Ground-state bootstrap of a circuit of six Josephson junctions on three islands

Superconducting islands 1, 2 and 3 and the ground, 0, are joined by the junctions 1–0, 1–2 (flux phase π), 1–3 (flux phase π), 2–0, 2–3 (flux phase π/2) and 3–0. A junction of the default area, 1, has capacitance C and Josephson energy 6, in units of e²/2C. H = 4nᵀc⁻¹n + V, where c is the capacitance matrix in units of C, nⱼ = −i ∂/∂φⱼ counts Cooper pairs, with no cut-off, and
  V = −6 cos φ₁ − 6 cos φ₂ − 6 cos φ₃ + 6 cos(φ₁ − φ₃) + 6 cos(φ₁ − φ₂) + 6 sin(φ₂ − φ₃).
Bound the ground energy E₀ on both sides.

Bounds, including derived ones, are rounded outwards (lower ones down, upper ones up). Gaps and growth factors come from the printed numbers.

Here c = [3, −1, −1; −1, 3, −1; −1, −1, 3], so the charging energy is 2n₁² + 2n₁n₂ + 2n₁n₃ + 2n₂² + 2n₂n₃ + 2n₃². The ground state is invariant under (φ₁, φ₂, φ₃) → (−φ₁, −φ₃, −φ₂). For an angle θ, write i[H, θ] = 2κm with [θ, m] = i, and V′ = i[m, V]. The stationarity of m sin tθ is the recursion 2κt⟨m cos tθ m⟩ = ⟨V′ sin tθ⟩ − ½κt³⟨cos tθ⟩. For instance, at t = 1:
  θ = φ₁: κ = 2, m = n₁ + 0.5n₂ + 0.5n₃, V′ = 6 sin φ₁ + 3 sin φ₂ + 3 sin φ₃ − 3 sin(φ₁ − φ₃) − 3 sin(φ₁ − φ₂)
    ⟨m cos θ m⟩ = 0.75 − 0.25⟨cos φ₁⟩ − 0.375⟨cos φ₂⟩ − 0.375⟨cos φ₃⟩ − 0.75⟨cos 2φ₁⟩ − 0.375⟨cos(φ₁ + φ₂)⟩ − 0.375⟨cos(φ₁ + φ₃)⟩ + 0.375⟨cos(φ₁ − φ₃)⟩ + 0.375⟨cos(φ₁ − φ₂)⟩ + 0.375⟨cos(2φ₁ − φ₃)⟩ + 0.375⟨cos(2φ₁ − φ₂)⟩
  θ = φ₁ − φ₃: κ = 2, m = 0.5n₁ − 0.5n₃, V′ = 3 sin φ₁ − 3 sin φ₃ − 6 sin(φ₁ − φ₃) − 3 sin(φ₁ − φ₂) + 3 cos(φ₂ − φ₃)
    ⟨m cos θ m⟩ = −0.75 + 0.375⟨cos φ₁⟩ + 0.375⟨cos φ₃⟩ − 0.25⟨cos(φ₁ − φ₃)⟩ + 0.375⟨sin(φ₁ − φ₂)⟩ − 0.375⟨cos(φ₂ − φ₃)⟩ − 0.375⟨cos(2φ₁ − φ₃)⟩ − 0.375⟨cos(φ₁ − 2φ₃)⟩ + 0.75⟨cos(2φ₁ − 2φ₃)⟩ + 0.375⟨cos(2φ₁ − φ₂ − φ₃)⟩ + 0.375⟨sin(φ₁ + φ₂ − 2φ₃)⟩

For a real periodic F, H is the local energy ε = (H exp F)/exp F plus a positive form in the operators ∂ⱼ − ∂ⱼF. Take
  F = 0.7 cos φ₁ + 0.8 cos φ₂ + 0.8 cos φ₃ − 0.8 cos(φ₁ − φ₃) − 0.8 cos(φ₁ − φ₂) − 0.8 sin(φ₂ − φ₃)
  ∂₁F = −0.7 sin φ₁ + 0.8 sin(φ₁ − φ₃) + 0.8 sin(φ₁ − φ₂)
  ∂₂F = −0.8 sin φ₂ − 0.8 sin(φ₁ − φ₂) − 0.8 cos(φ₂ − φ₃)
  ∂₃F = −0.8 sin φ₃ − 0.8 sin(φ₁ − φ₃) + 0.8 cos(φ₂ − φ₃)
  ε = −3.69 − 3.32 cos φ₁ − 3.84 cos φ₂ + 0.64 sin φ₂ − 3.84 cos φ₃ − 0.64 sin φ₃ + 0.49 cos 2φ₁ + 0.56 cos(φ₁ + φ₂) + 0.56 cos(φ₁ + φ₃) + 3.84 cos(φ₁ − φ₃) − 0.64 sin(φ₁ − φ₃) + 3.84 cos(φ₁ − φ₂) + 0.64 sin(φ₁ − φ₂) + 0.64 cos 2φ₂ + 0.64 cos(φ₂ + φ₃) − 1.28 cos(φ₂ − φ₃) + 4.4 sin(φ₂ − φ₃) + 0.64 cos 2φ₃ − 0.56 cos(2φ₁ − φ₃) − 0.56 cos(2φ₁ − φ₂) − 0.64 cos(φ₁ − 2φ₃) − 0.64 cos(φ₁ − 2φ₂) − 0.64 sin(2φ₂ − φ₃) − 0.64 sin(φ₂ − 2φ₃) + 0.64 cos(2φ₁ − 2φ₃) + 0.64 cos(2φ₁ − φ₂ − φ₃) + 0.64 cos(2φ₁ − 2φ₂) + 0.64 sin(φ₁ + φ₂ − 2φ₃) − 0.64 sin(φ₁ − 2φ₂ + φ₃) − 0.64 cos(2φ₂ − 2φ₃)
A sum of squares proves ε ≥ −15, so E₀ ≥ −15.

At level L, an operator O combines products of up to L of V's exponentials, and of up to L − 1 with one nⱼ. Every state has ⟨O†O⟩ ≥ 0, and the ground state is stationary and has ⟨O†[H, O]⟩ ≥ 0 too. The least and greatest ⟨H⟩ that they allow bound E₀, by exactly checked semidefinite duals. The gap is from the lower bound to the best trial energy, relative to the zero-point energy, E₀ − min V ≈ 6.66.

L | operators | lower, from ⟨O†O⟩ alone | lower | upper | gap | seconds
1 | 16 | −14.58 | −14.40 | none | 0.086 | 0.1
2 | 94 | −13.862 | −13.8395 | −11.87 | 0.0015 | 34

Trial states give E₀ ≤ −11.23 (a product state) and E₀ ≤ −13.8296 (all |nⱼ| ≤ 9). With constraints left out at level 2:

restriction | lower | distance from the best trial energy grows by
only multiples of one term's angle | −13.852 | ×2.3
⟨O†[H, O]⟩ ≥ 0 only at level 1, stationarity kept | −13.859 | ×3.0
no new operator uses φ₂ − φ₃ | −13.847 | ×1.8

The constraints bound other means too. The last two columns are uncertified.

mean of | certified at level 2, with ⟨H⟩ ≤ the trial energy | an optimum of ⟨O†O⟩ ≥ 0 at level 1 | product state
cos φ₁ | [−0.508, −0.493] | −0.34 | −0.47
cos(φ₁ − φ₂) | [−0.6882, −0.6799] | −0.65 | −0.40
cos φ₂ | [0.6799, 0.6882] | 0.65 | 0.86
sin(φ₂ − φ₃) | [−0.6040, −0.6007] | −0.61 | −0.52

The mean of −6 cos φ₁ is provably positive, so that term is frustrated. O = −sin φ₁ + 0.5 cos φ₂ + 0.7 sin φ₂ − 0.5 cos φ₃ + 0.7 sin φ₃ − 0.5 cos(φ₁ − φ₃) − 0.7 sin(φ₁ − φ₃) + 0.5 cos(φ₁ − φ₂) − 0.7 sin(φ₁ − φ₂) has zero mean, ⟨O[H, O]⟩ ≤ 7.936 and ⟨O²⟩ ≥ 4.629, so E₁ − E₀ ≤ 1.715 (diagonalization gives 1.509). With a flux phase of 0 on junction 2–3 instead, level 2 and a trial state put E₀ in [−16.6816, −16.6736], lower by at least 2.83. With a flux phase of π on junction 2–3 instead, level 2 and a trial state put E₀ in [−8.104, −8.088], higher by at least 5.72. The harmonic approximation min V + ½Σω, with min V ≈ −20.485 and ω ≈ 1.78, 6.15, 6.40, gives −13.32, which is provably too high.